Raising a 2-RDM bound without knowing the answer: 6 electrons in 8 orbitals of vinyllithium with its C3–H6 bond stretched to 2.55 Å

Vinyllithium (C₂H₃Li, SMILES [Li]C=C, with its heavy atoms numbered from the left), with its C3–H6 bond stretched from 1.09 to 2.55 Å. Bond lengths in Å: Li–C2 1.88; C2–C3 1.33; C3–H5 1.09. We keep 6 electrons in 8 localized RHF/6-31G* orbitals, and freeze the other 12. Filled in the mean field: 1 = σ(C3–H5), 2 = σ(C3–H6), 3 = σ(Li–C2). Empty: 4 = sp(Li), 5 = p(Li), 6 = σ*(Li–C2), 7 = σ*(C2–C3–H6), 8 = σ*(C3–H5).

H = Σ h_pq E_pq + ½ Σ (pq|rs)(E_pq E_rs − δ_qr E_ps), where E_pq = a_p†a_q + b_p†b_q, and a and b annihilate up and down electrons. Our bounds are for this finite model, defined by these rounded integrals, with h_pq = h_qp, (pq|rs) = (qp|rs) = (rs|pq) and all others zero. Repulsion integrals under 10 were replaced by their mean field. All energies are in millihartree.
h11 = −2483, h22 = −1576, h33 = −1942, h44 = −843, h55 = −944, h66 = −1046, h77 = −1713, h88 = −1551, h12 = −6, h13 = −26, h14 = 10, h16 = 37, h17 = 18, h18 = −154, h23 = 147, h26 = 31, h27 = −293, h28 = −61, h34 = 23, h36 = 160, h37 = 48, h46 = −101, h47 = 1, h48 = 21, h67 = −26, h68 = 51, h78 = −50
(11|11) = 693, (11|22) = 275, (11|33) = 268, (11|44) = 145, (11|55) = 173, (11|66) = 201, (11|77) = 393, (11|88) = 645, (22|22) = 406, (22|33) = 194, (22|44) = 101, (22|55) = 123, (22|66) = 157, (22|77) = 373, (22|88) = 272, (33|33) = 550, (33|44) = 176, (33|55) = 215, (33|66) = 309, (33|77) = 302, (33|88) = 264, (44|44) = 271, (44|55) = 203, (44|66) = 171, (44|77) = 123, (44|88) = 145, (55|55) = 213, (55|66) = 195, (55|77) = 155, (55|88) = 171, (66|66) = 232, (66|77) = 203, (66|88) = 198, (77|77) = 454, (77|88) = 385, (88|88) = 654
(12|12) = 17, (17|17) = 31, (18|18) = 156, (23|23) = 12, (27|27) = 135, (28|28) = 18, (36|36) = 46, (37|37) = 56, (45|45) = 30, (56|56) = 27, (67|67) = 15, (78|78) = 26
(11|12) = −26, (11|14) = −10, (11|16) = −37, (11|17) = −20, (11|18) = 14, (11|23) = −42, (11|27) = 120, (11|28) = 53, (11|36) = −16, (11|37) = −42, (11|46) = 13, (11|78) = −22, (22|12) = 20, (22|17) = 17, (22|18) = 38, (22|26) = −31, (22|27) = −49, (22|28) = −18, (22|36) = −21, (22|37) = −48, (22|67) = 32, (22|78) = 22, (33|17) = −17, (33|18) = 31, (33|27) = 68, (33|34) = −23, (33|36) = −86, (33|37) = 100, (33|46) = 22, (33|67) = −50, (33|78) = −29, (44|27) = 20, (44|36) = 11, (44|37) = 14, (55|27) = 28, (55|37) = 17, (55|46) = 13, (55|67) = −10, (66|27) = 30, (66|36) = −22, (66|37) = 39, (66|46) = 14, (66|67) = −20, (66|78) = −13, (77|12) = 16, (77|16) = −13, (77|18) = 87, (77|23) = −28, (77|26) = −16, (77|27) = 53, (77|34) = −11, (77|36) = −41, (77|37) = −40, (77|67) = 11, (88|12) = −27, (88|16) = −34, (88|17) = −15, (88|18) = −19, (88|23) = −40, (88|27) = 113, (88|28) = 53, (88|36) = −17, (88|37) = −41, (88|46) = 13, (88|78) = −24
(12|17) = 20, (12|18) = 26, (12|78) = 13, (17|78) = 22, (18|23) = −12, (18|27) = 38, (18|28) = −16, (18|37) = −17, (18|68) = −15, (23|27) = −32, (23|37) = 14, (26|27) = 25, (27|28) = 26, (27|67) = −22, (27|78) = −21, (36|37) = −26, (36|67) = 15, (37|67) = −23, (45|56) = 17

We want a good lower bound on the energy E of the lowest singlet, and will compare with a trial state only at the end. The variational 2-RDM (two-electron reduced density matrix) lower bound, or bootstrap, is a semidefinite program. Its unknowns are the one- and two-body moments (expectation values), and it minimizes ⟨H⟩ under conditions that the true state meets. The moments that it finds, the minimizer, need not be those of any state. They can be taken real, and averaged over spin rotations and the changes of orbitals' signs that leave H unchanged. We start with the sum rules ⟨N⟩ = 6, ⟨E_pq N⟩ = 6⟨E_pq⟩ and ⟨S²⟩ = 0, and with ⟨O†O⟩ ≥ 0 for every O that removes two electrons (the P condition), adds two (Q) or moves one (G). At each step we try further conditions, going on to larger ones, up to a limit, if none gains much. We shortlist them by their results, and from that list keep the cheapest that gains at least two thirds as much as the best.

For orbital 1, say, α1 = a1†a1, β1 = b1†b1, α1′ = 1 − α1, n1 = E11, m1 = 2 − n1, S1 is its spin, and z1, s1 and d1 project on zero, single and double occupation. Numbers are computed in floating point unless they are called proved. Proved bounds are rounded outwards. Unproved energies and gains can be off by 1 in their last digit, as we round them so that they add up. Working uses the printed numbers, an expectation value given without working uses the unrounded moments, and a 0 may be a small number rounded.

Step 1. P, Q and G give −7540.702. We show a few of the moments, rounded, in units of 10⁻⁴.
moment | meaning | minimizer
m2 | holes in σ(C3–H6) | 2294
n7 | electrons in σ*(C2–C3–H6) | 2039
n8 | electrons in σ*(C3–H5) | 314
m2n7 | holes in σ(C3–H6) times electrons in σ*(C2–C3–H6) | 3918
m2n6 | holes in σ(C3–H6) times electrons in σ*(Li–C2) | 499
n6n7 | electrons in σ*(Li–C2) times electrons in σ*(C2–C3–H6) | 400
S6·S7 | spin correlation of σ*(Li–C2) and σ*(C2–C3–H6) | −85
S2·S7 | spin correlation of σ(C3–H6) and σ*(C2–C3–H6) | −81
S7·S8 | spin correlation of σ*(C2–C3–H6) and σ*(C3–H5) | −77
E72² | a pair from σ(C3–H6) to σ*(C2–C3–H6) | −5330
E81² | a pair from σ(C3–H5) to σ*(C3–H5) | −1770
E62E72 | electrons from σ(C3–H6) to σ*(Li–C2) and from σ(C3–H6) to σ*(C2–C3–H6) | −1405

Erdahl's T1 condition is ⟨O†O + OO†⟩ ≥ 0 for any sum O of products of three annihilators. The three-body terms cancel. T2 is like T1, but for products of a creator followed by two annihilators. The negative eigenvalues of the whole T1 matrix, over spin orbitals, add up to −2205 in those units, with most weight on products of the orbitals 178 (13%), 237 (7%), 236 (7%) and 127 (4%). Those of T2 add up to −10387, led by 7†36 (3%), 2†18 (3%), 7†26 (3%) and 7†27 (3%).

To find the numbered tests, we scan thousands of simple inequalities at the minimizer, and pick a few that it breaks, favouring short ones with a large estimated gain.

(1) W = S1·S8 − S1·S7 vanishes unless σ(C3–H5) has an unpaired electron. If only orbital 8 has one too, W ≥ −¾, and if only 7 has, W ≥ −¼. If both have, W is 0 in the quartet and ±½√3 in the doublets. So, rounding down, W ≥ −⅞ s1.
⟨⅞ s1 + S1·S8 − S1·S7⟩ = ⅞(30) + (−23) − 13 = −9.75, which is impossible.

(2) An odd number of electrons in σ(C3–H5), σ*(C2–C3–H6) and σ*(C3–H5) leaves a net spin. With Y = m1 − n7 − n8 + 1 and T = S1 + S7 + S8, Y + 2Tz is odd, so its square is at least 1, and averaging over rotations gives 3Y² + 4T² ≥ 3.
⟨Y²⟩ = ⟨1 + 3 m1 − n7 − n8 + 2 z1 + 2 d7 + 2 d8 − 2 m1n7 − 2 m1n8 + 2 n7n8⟩ = 10000 + 3(222) − 2039 − 314 + 2(96) + 2(858) + 2(90) − 2(250) − 2(390) + 2(208) = 9537
⟨T²⟩ = ⟨¾ s1 + ¾ s7 + ¾ s8 + 2 S1·S7 + 2 S1·S8 + 2 S7·S8⟩ = ¾(30) + ¾(322) + ¾(133) + 2(13) + 2(−23) + 2(−77) ≈ 190
⟨3Y² + 4T² − 3⟩ = 3(9537) + 4(190) − 30000 = −629, which is impossible.

T2′ extends T2 by letting each of its two squares add its own single annihilators, on any of the same orbitals, to O. Braces limit O to some orbitals. Three sets in braces give the orbitals for each of O's three factors. Doublet or quartet limits O to that spin. We can ask that a few orbitals have a positive reduced density matrix, with only the electron numbers and spins that the other orbitals can complete. Its higher moments are new unknowns, shared with any other condition on those orbitals. The stability condition is ⟨[O†, [H, O]]⟩ ≥ 0 for every combination O of the E_pq, which keeps N and S and so can't lower the energy.
A condition's cost is its number of Lagrange multipliers: one for an equation or inequality, and r(r + 1)/2 for each spin block with r rows, which makes 6304 for P, Q and G. Its least eigenvalue is that of its matrix at the current minimizer, in the moments' units, with a row for each distinct product of operators. Its gain is the rise in the bound when we add it and solve again. A density matrix has a row for each allowed state. Higher moments are chosen to make the least eigenvalue as large as possible, even where kept conditions share them.
To search for good orbitals for a type of condition, we estimate the gains of many choices, solve with up to three of the most promising, and list the best. Other candidates may just take the orbitals of a numbered test. In all we solve with 15 conditions, and list 10.
condition | cost | least eigenvalue | gain
(2) for every choice of orbitals | 56 | – | 0.364
density matrix of {2,3,7} | 105 | −3.0 | 0.806
density matrix of {1,7,8} | 105 | −2.4 | 0.675
T2′ on {1,2}†{1,2}{7,8} | 336 | −34 | 0.446
(1) for every choice of orbitals | 336 | – | 0.035
density matrices of all pairs | 420 | −2.9 | 0.024
quartet T1 on {1,2,3,4,6,7,8} | 630 | −33 | 1.260
T1 on {2,6,7}{1,2,7,8}{2,6,7,8} | 685 | −53 | 1.484
doublet T1 on {1,3,7}{1,2,3,7}{2,3,6,8} | 1176 | −64 | 2.893
stability condition | 2080 | – | 0.000
Nothing comes from the stability condition, since P, Q and G are the same in any orbitals, so that no rotation of the minimizer can lower its energy. We keep doublet T1 on {1,3,7}{1,2,3,7}{2,3,6,8}, and the bound rises to −7537.809.

Step 2. From here on we mostly pick moments that have changed a lot, or that a test below depends on.
moment | meaning | last minimizer | minimizer
m1 | holes in σ(C3–H5) | 222 | 203
m3n7 | holes in σ(Li–C2) times electrons in σ*(C2–C3–H6) | 392 | 206
n6n7 | electrons in σ*(Li–C2) times electrons in σ*(C2–C3–H6) | 400 | 207
S1·S7 | spin correlation of σ(C3–H5) and σ*(C2–C3–H6) | 13 | −2
E72² | a pair from σ(C3–H6) to σ*(C2–C3–H6) | −5330 | −5373

The negative eigenvalues of T1 add up to −770, led by 178 (9%), 128 (7%), 236 (6%) and 367 (6%). Those of T2 add up to −4163, led by 7†27 (3%), 7†36 (2%), 2†18 (2%) and 3†37 (2%).

(3) This tests the amplitude for moving an electron from σ(C3–H5) to σ(C3–H6) with the T1 operators u = a1a7a8 and v = a2a7a8, writing (u,v) for ⟨u†v + vu†⟩.
(u,u) = ⟨α1α7α8 + α1′α7′α8′⟩ = ⟨½ m1 − ¼ m1n7 − ¼ m1n8 + ¼ n7n8 + ⅓ S1·S7 + ⅓ S1·S8 + ⅓ S7·S8⟩ = ½(203) − ¼(151) − ¼(351) + ¼(198) + ⅓(−2) + ⅓(−23) + ⅓(−73) ≈ −7.2, which is already impossible
(v,v) = ⟨α2α7α8 + α2′α7′α8′⟩ = ⟨½ m2 − ¼ m2n7 − ¼ m2n8 + ¼ n7n8 + ⅓ S2·S7 + ⅓ S2·S8 + ⅓ S7·S8⟩ = ½(2268) − ¼(3870) − ¼(362) + ¼(198) + ⅓(−88) + ⅓(−4) + ⅓(−73) = 70.5
(u,v) = ⟨−a2†a1 + a2†a1α7 + a2†a1α8⟩ = ⟨−½ E21 + ⅙ E21n7 + ⅙ E21n8 − ⅙ E71E27 − ⅙ E81E28⟩ = −½(−38) + ⅙(−108) + ⅙(−4) − ⅙(25) − ⅙(42) ≈ −10.8
For O = 7u + v, (O,O) = 49(−7.2) + 70.5 + 14(−10.8) = −433.5, which is impossible.

We solve with 22 conditions, and list 12. From a long list like this one we also drop some at random, but never the best of all.
condition | cost | least eigenvalue | gain
T1 on {1,2,7,8} | 220 | −9.8 | 0.362
T2′ on {1,6,8}†{1,8}{7,8} | 480 | −12 | 0.118
T1 on {2,6,7}{1,2,7,8}{2,6,7,8} | 685 | −19 | 0.392
T1 on {1,2,6,7,8} | 875 | −22 | 0.737
density matrix of {1,2,7,8} | 902 | −0.36 | 0.705
T1 on {1,2,7}{1,6,8}{2,3,7,8} | 1396 | −22 | 0.935
quartet T1 | 1596 | −12 | 0.457
density matrices of {1,2,7,8} and {1,6,7,8} | 1804 | −0.57 | 1.025
T1 on {1,2,3,6,7,8} | 2695 | −26 | 1.429
T2 on {1,2,6,7,8}†{7,8}{1,2,6,7} | 3480 | −20 | 0.553
T1 on {1,2,3,4,6,7,8} | 6958 | −31 | 1.778
T2′ on {1,2,6,7,8}†{1,2,6,7}{1,2,7,8} | 9150 | −50 | 1.187
We keep T1 on {1,2,3,6,7,8}, and the bound rises to −7536.380.

Step 3.
moment | meaning | last minimizer | minimizer
m1m2 | holes in σ(C3–H5) times holes in σ(C3–H6) | 172 | 74
m1n7 | holes in σ(C3–H5) times electrons in σ*(C2–C3–H6) | 151 | 82
m2n8 | holes in σ(C3–H6) times electrons in σ*(C3–H5) | 362 | 268
E87² | a pair from σ*(C2–C3–H6) to σ*(C3–H5) | 168 | 130
E63E73 | electrons from σ(Li–C2) to σ*(Li–C2) and from σ(Li–C2) to σ*(C2–C3–H6) | 533 | 552

The negative eigenvalues of T1 add up to −209, led by 367 (8%), 236 (8%), 148 (7%) and 124 (6%). Those of T2 add up to −1560, led by 7†27 (5%), 3†37 (3%), 7†24 (3%) and 7†36 (3%).

We solve with 7 conditions, and list 6.
condition | cost | least eigenvalue | gain
density matrices of {2,3,4,7} and {3,4,6,7} | 1804 | −0.43 | 0.304
stability condition | 2080 | – | 0.000
T1 on {2,3,4,6,7,8} | 2695 | −9.3 | 0.126
T2′ on {2,3,4,6,7,8}†{2,3,6}{2,3,4,6,7} | 11076 | −29 | 0.300
all of T1 | 15792 | −11 | 0.365
T2′ on {1,2,3,6,7,8}†{2,3,7}{1,2,3,4,6,7,8} | 26673 | −62 | 1.078
We keep T2′ on {1,2,3,6,7,8}†{2,3,7}{1,2,3,4,6,7,8}, and the bound rises to −7535.302.

Step 4.
moment | meaning | last minimizer | minimizer
n4 | electrons in sp(Li) | 56 | 20
m2m3 | holes in σ(C3–H6) times holes in σ(Li–C2) | 127 | 48
m2n4 | holes in σ(C3–H6) times electrons in sp(Li) | 73 | 20
E72E76 | electrons from σ(C3–H6) to σ*(C2–C3–H6) and from σ*(Li–C2) to σ*(C2–C3–H6) | −84 | −74
E81E27 | electrons from σ(C3–H5) to σ*(C3–H5) and from σ*(C2–C3–H6) to σ(C3–H6) | 265 | 257

The negative eigenvalues of T1 add up to −22, led by 236 (15%), 148 (12%), 168 (10%) and 128 (6%). Those of T2 add up to −172, led by 8†18 (6%), 7†18 (5%), 1†18 (5%) and 2†18 (3%).

condition | cost | least eigenvalue | gain
T2′ on {1,2,4,6,7,8}†{1,2,6,7}{1,6,7,8} | 13155 | −3.2 | 0.088
doublet T1 | 14196 | −2.0 | 0.043
all of T1 | 15792 | −2.0 | 0.045
We keep T2′ on {1,2,4,6,7,8}†{1,2,6,7}{1,6,7,8}, and the bound rises to −7535.214.

We stop here, as the conditions' gains have become small next to their total so far.

How much is still missing? The bound has risen by 5.488, while the sum of T2's negative eigenvalues, in units of 10⁻⁴, has gone from −10387 to −103. But that sum can't see what T2 itself misses, so a small one doesn't mean a small gap. To know, we need an upper bound.
A configuration lists the number of electrons in each orbital. The upper bound comes from a trial state, here the lowest singlet eigenvector, at −7534.785. Its main configurations, with their weights rounded down, are 22200000 87.1%, 20200020 7.9%, 21200010 1.1%, 20200110 1.0%, 20200011 0.82%, 02200002 0.62%. So the gap was 5.917 and is now 0.429, with 93% of it closed.

These four additions cost 43699. Leaving out each addition in turn would lose 0.000, 0.054, 0.864 and 0.088. So doublet T1 on {1,3,7}{1,2,3,7}{2,3,6,8} could now be dropped. For comparison, P, Q and G would leave 1.230 with all of T1 at a cost of 15792, or 0.082 with all of T2′ at a cost of 164856.

For the conditions that we kept, the Lagrange multipliers write H as a constant plus terms with nonnegative expectation values (a sum-of-squares certificate, too long to print). Rounding them and the trial state, checking in exact arithmetic and rounding the result outwards proves −7535.215 ≤ E ≤ −7534.784.
Evaluating the certificate in the trial state shows where the remaining gap is, rounded so as to add up: 0.015 in P, 0.017 in Q, 0.092 in G, 0.047 in T1 on {1,2,3,6,7,8}, 0.182 in T2′ on {1,2,3,6,7,8}†{2,3,7}{1,2,3,4,6,7,8} and 0.076 in T2′ on {1,2,4,6,7,8}†{1,2,6,7}{1,6,7,8}. The other condition has under 0.001.